Two protons and three neutrons in the 0h11/2 shell with pairing and a quadrupole force: bounds on the lowest I = 29/2, T = 1/2 level

Two protons and three neutrons occupy one j = 11/2 orbit, a finite basis of 24 states. In MeV,
H = −5 n₀ − 0.92 n₁ − 0.76 n₂ − 0.53 n₃ − 0.27 n₄ + 0.01 n₅ + 0.26 n₆ + 0.44 n₇ + 0.51 n₈ + 0.4 n₉ + 0.05 n₁₀ − 0.6 n₁₁,
where n_J counts the pairs of angular momentum J = 0, …, 11 (isospin 1 for even J, 0 for odd). The pair energies are those of a quadrupole–quadrupole attraction, rounded, with a further 4 MeV of attraction for J = 0. Bound E, the lowest of the 18 levels with total spin I = 29/2 and isospin T = 1/2.

Bounds are rounded outwards (lower ones down, upper ones up), and the certificate's collected terms down. Gaps and percentages come from the printed numbers.

⟨H⟩ depends only on the mean n_J ≥ 0, so minimizing it under any conditions that every state obeys bounds E from below. There are 5·4/2 = 10 pairs, so E ≥ 10·(−5) = −50. Written as a sum over pairs, T² fixes Y = n₀ + n₂ + n₄ + n₆ + n₈ + n₁₀ at T(T + 1)/2 + 3·5·3/8 = 6. Likewise I² fixes X = 2 n₁ + 6 n₂ + 12 n₃ + 20 n₄ + 30 n₅ + 42 n₆ + 56 n₇ + 72 n₈ + 90 n₉ + 110 n₁₀ + 132 n₁₁ at I(I + 1) + 5·3·j(j + 1) = 899/4 + 2145/4 = 761. These sum rules give −21.71, at n₀ ≈ 3.88, n₁₀ ≈ 2.12 and n₁₁ = 4.

The square of the rank-k multipole operator (k = 2, …, 11) can't be negative. Recoupled into pairs, it is G_k = 5 + 2 Σ R_k(J) n_J ≥ 0, with R_k(J) = −12(−1)^J{11/2 11/2 J; 11/2 11/2 k} (a 6j symbol). The isovector one (k ≥ 1) is G′_k = 15 + 2 (Σ_(J even) − 3 Σ_(J odd)) R_k(J) n_J ≥ 0. The SO(5) quasi-spin Casimir gives n₀ = [(5 − v)(25 − v)/4 + t(t + 1) − 3/4]/12 at seniority v and reduced isospin t. State counting allows (v, t) = (3, 1/2) and (5, 1/2), with n₀ = 11/12 and 0, so n₀ ≤ 11/12.

Of these 22 inequalities the minimum violates eight. Each step imposes the violated one that raises the bound most. Only the closest runners-up are named, and bounds come from the unrounded minima.
1. Imposing n₀ ≤ 11/12 gives E ≥ −9.27, at n₀ = 11/12, n₂ ≈ 3.136, n₁₀ ≈ 1.947 and n₁₁ = 4. In its place, G₅ (which was −3.6) would give −16.34, G₇ (which was −3.0) would give −17.48 and G′₁ (which was −11) would give −17.52.
2. G′₁ = 15 − (286 n₀ − 834 n₁ + 262 n₂ − 714 n₃ + 206 n₄ − 498 n₅ + 118 n₆ − 186 n₇ − 2 n₈ + 222 n₉ − 154 n₁₀ + 726 n₁₁)/143 is −10.8 there. Imposing G′₁ ≥ 0 gives E ≥ −8.76, at n₀ = 11/12, n₁ ≈ 0.742, n₂ ≈ 2.21, n₁₀ ≈ 2.87 and n₁₁ ≈ 3.26. In its place, G₁₁ (which was −0.62) would give −9.14 and G′₃ (which was −0.55) would give −9.22.
3. G₃ = 5 − (6006 n₀ + 4998 n₁ + 3198 n₂ + 1006 n₃ − 1058 n₄ − 2450 n₅ − 2730 n₆ − 1722 n₇ + 294 n₈ + 2358 n₉ + 2574 n₁₀ − 2178 n₁₁)/3003 is −0.52 there. Imposing G₃ ≥ 0 gives E ≥ −8.62, at n₀ = 11/12, n₁ ≈ 0.742, n₂ ≈ 1.88, n₄ ≈ 0.375, n₁₀ ≈ 2.82 and n₁₁ ≈ 3.26.
Now all 22 hold. For a certificate, subtract the conditions with rounded multipliers, collect terms, and give all 10 pairs the lowest coefficient:
H ≥ H − 3.94 (11/12 − n₀) − 0.0878 G′₁ − 0.274 G₃ − 0.649 (Y − 6) − 0.00479 (X − 761)
≥ 1.2405 − 0.9854 n₀ − 0.9857 n₁ − 0.9851 n₂ − 0.9341 n₃ − 0.9849 n₄ − 0.6631 n₅ − 0.7669 n₆ − 0.0996 n₇ − 0.4583 n₈ + 0.3203 n₉ − 0.9856 n₁₀ − 0.9853 n₁₁
≥ 1.2405 − 10·0.9857 ≥ −8.62.
Leaving out one group at a time, the linear program falls to −14.03 without seniority, to −9.14 without the G′_k and to −8.76 without the odd-rank G_k, and can spare the even-rank G_k.

Trial states in this sector bound E from above. One of greatest G₂, with n_J ≈ 0.23, 0.28, 1.42, 0.51, 1.10, 0.19, 0.23, 0.02, 0.02, 0.48, 3.00, 2.52, gives E ≤ −4.13. The best I = 29/2, T = 1/2 vector in 109 determinants (40 ms), with n_J ≈ 0.74, 0.21, 0.65, 0.43, 0.86, 0.24, 0.48, 0.20, 0.40, 0.82, 2.87, 2.11, gives E ≤ −5.21. The best vector's excess of 3.41 MeV over −8.62 comes from the certificate's terms (multiplier times value in the unrounded state), led by 1.306·0.815 for n₉ (31%), 3.94·0.176 for (11/12 − n₀) (20%), 0.0878·6.27 for G′₁ (16%), 0.274·1.78 for G₃ (14%) and 0.5274·0.401 for n₈ (6%). The other 13% is rounding and smaller terms.

For O of the form a†a†a† (T1) or a†a†a (T2), the three-body terms of O†O + OO† ≥ 0 cancel, which leaves 61 matrix conditions on the n_J, of size ≤ 12. Step 3 violates ten, above all T2 at rank 5/2 and isospin 1/2. That one implies −61 n₀ − 50 n₁ − 18 n₂ + 31 n₃ + 55 n₄ + 57 n₅ + 39 n₆ + 20 n₇ + 33 n₈ + 10 n₉ − 24 n₁₀ + 43 n₁₁ ≥ 0, where step 3 has −34, and this cut alone gives −8.46. With all 61, a minimum (uncertified) has n_J ≈ 0.92, 0.38, 1.35, 0.49, 0.78, 0.00, 0.00, 0.00, 0.00, 0.17, 2.96, 2.95.
conditions | E ≥ | gap | time
sum rules | −21.71 | 325% | <1 ms
linear program | −8.62 | 67% | 3 ms
+ T1 | −8.62 | 67% | 40 ms
+ T2 | −7.99 | 55% | 0.1 s
Gaps to the upper bound are shares of the 5.07 MeV of binding below −0.14, the mean energy of all T = 1/2 states. So −7.99 ≤ E ≤ −5.21 MeV, with the lower bound from the T2 row, whose own certificate isn't printed.

Adding ⟨H⟩ ≤ −5.21 and extremizing each n_J encloses its mean in the true lowest state.
J | linear program | + T1, T2
0 | 0.07 to 0.92 | 0.21 to 0.92
1 | 0.00 to 1.74 | 0.00 to 1.17
2 | 0.00 to 3.11 | 0.00 to 2.53
3 | 0.00 to 2.68 | 0.00 to 1.97
4 | 0.00 to 3.23 | 0.00 to 2.88
5 | 0.00 to 2.85 | 0.00 to 1.87
6 | 0.00 to 3.63 | 0.00 to 2.63
7 | 0.00 to 2.38 | 0.00 to 1.82
8 | 0.00 to 4.19 | 0.00 to 3.21
9 | 0.00 to 2.54 | 0.00 to 2.09
10 | 0.22 to 5.22 | 1.00 to 4.22
11 | 0.75 to 3.26 | 1.25 to 2.97
An average state of this isospin has n₀ = 1/11, so the lowest one has at least 2.3 times as many J = 0 pairs.